Nucleation of superconductivity at a surface in a reversing magnetic field

The linearized Ginzburg–Landau operator H = −∂²/∂x² + (−i∂/∂y − A(x))² + V(x) acts in the continuum half-plane, with ∂ψ/∂x = 0 at x = 0. The field B = A′ is −0.5 for 0 < x < 1, 2 for 1 < x < 2.5 and 1 for x > 2.5, and A(0) = 0. V is 0.5 for 1 < x < 2.5, and otherwise 0. Enclose E, the bottom of the spectrum.

Bounds are rounded outwards (lower ones down, upper ones up), and the least values of G and the parabolas' minima are rounded down. Gaps come from the printed numbers.

Here A = −½x, 2x − 2.5 and x in turn. For ψ = e^(iky)f(x), the potential for f is (A − k)² + V, with lowest level E(k).

From above, take f = 55 − 12x − 4x² on 0 < x < 2.5, and 0 elsewhere.
x | ∫f² | ∫f′² | ∫Af² | ∫A²f²
0 to 1 | 34403/15 | 784/3 | −30611/60 | 66929/420
1 to 2.5 | 8523/10 | 1032 | 1278/5 | 107559/280
The best k is ⟨A⟩ ≈ −0.0809, with energy 0.4111 + 0.1728 − 0.0065 + 0.1355 (the last from V), so E ≤ 0.713.

At k = −0.1, for any continuous F, expanding ∫(f′ + Ff)² ≥ 0 bounds E(k) by the least of G = F′ − F² + (A + 0.1)² + V.
x | F | G | least
0 to 0.25 | 0.56x | 0.57 − 0.1x − 0.0636x² | 0.541
0.25 to 0.5 | −0.01 + 0.6x | 0.6099 − 0.088x − 0.11x² | 0.538
0.5 to 0.75 | −0.05 + 0.68x | 0.6875 − 0.032x − 0.2124x² | 0.544
0.75 to 1 | −0.17 + 0.84x | 0.8211 + 0.1856x − 0.4556x² | 0.551
1 to 1.25 | −0.09 + 0.76x | 7.0119 − 9.4632x + 3.4224x² | 0.530
1.25 to 1.5 | −0.24 + 0.88x | 7.0824 − 9.1776x + 3.2256x² | 0.554
1.5 to 1.75 | −0.18 + 0.84x | 7.0676 − 9.2976x + 3.2944x² | 0.533
1.75 to 2 | 0.38 + 0.52x | 6.6356 − 9.9952x + 3.7296x² | 0.565
2 to 2.25 | 2.38 − 0.48x | 0.1156 − 7.3152x + 3.7696x² | 0.563
2.25 to 2.5 | 7.33 − 2.68x | −50.1489 + 29.6888x − 3.1824x² | 0.540
above 2.5 | −1.87 + x | −2.4869 + 3.94x | 7.363
The boundary term has the right sign, as F(0) = 0 ≥ 0, so E(−0.1) ≥ 0.530, against an uncertified estimate of 0.632.

Outside −3 ≤ k ≤ 5, |A − k| ≥ 2.5 for 0 ≤ x ≤ 2.5. Any zero of A − k then has 2.5 magnetic lengths of uniform field on each side. Cut out with Neumann ends, that oscillator starts above 0.98|B|, and the potential is higher everywhere else, so E(k) ≥ 0.98. In between, E(k) − k² is a minimum of functions linear in k, so it's concave and lies above its chords. Fine step potentials bound E(k) at each node:
k | E(k) ≥ | parabola below E back to the last node (rounded) | its minimum
−3 | 8.565 | – | –
−0.6 | 0.834 | k² + 0.3788k + 0.7013 | 0.834 at −0.6
−0.1 | 0.631 | k² + 0.2940k + 0.6504 | 0.628 at −0.15
0 | 0.646 | k² + 0.2500k + 0.6460 | 0.631 at −0.1
1 | 1.635 | k² − 0.0110k + 0.6460 | 0.645 at 0.01
2.1 | 1.758 | k² − 2.9882k + 3.6232 | 1.390 at 1.49
3 | 1.232 | k² − 5.6844k + 9.2853 | 1.207 at 2.84
4.1 | 1.013 | k² − 7.2991k + 14.1293 | 0.810 at 3.65
5 | 1.000 | k² − 9.11444k + 21.57222 | 0.803 at 4.56
The weakest stretch, −0.6 to −0.1, gives E ≥ 0.628.

Finite elements at k = −0.133 give E ≤ 0.630507. Adding nodes where the bound is weakest, with each E(k) bounded to five places:
nodes | weakest k | lower | gap/max abs(B) | seconds
2 | 1.47 | −12 | 6.3 | 0.5
4 | 4.06 | 0.11 | 0.26 | 0.8
7 | −0.18 | 0.614 | 0.0083 | 1
11 | −0.14 | 0.630446 | 3.1e-5 | 2
With 11 nodes, the parabolas stay above the unrounded upper bound outside [−0.2, −0.1], so any minimizing k lies there.

At k = −0.133, ⟨x⟩ ≈ 0.64, ⟨(A − k)²⟩ ≈ 0.116 and E″ ≈ 1.8, and the regions hold 0.7862, 0.2132 and 5.4e-4 of the state (uncertified). The band dips at least 0.369 below the bulk Landau level 1.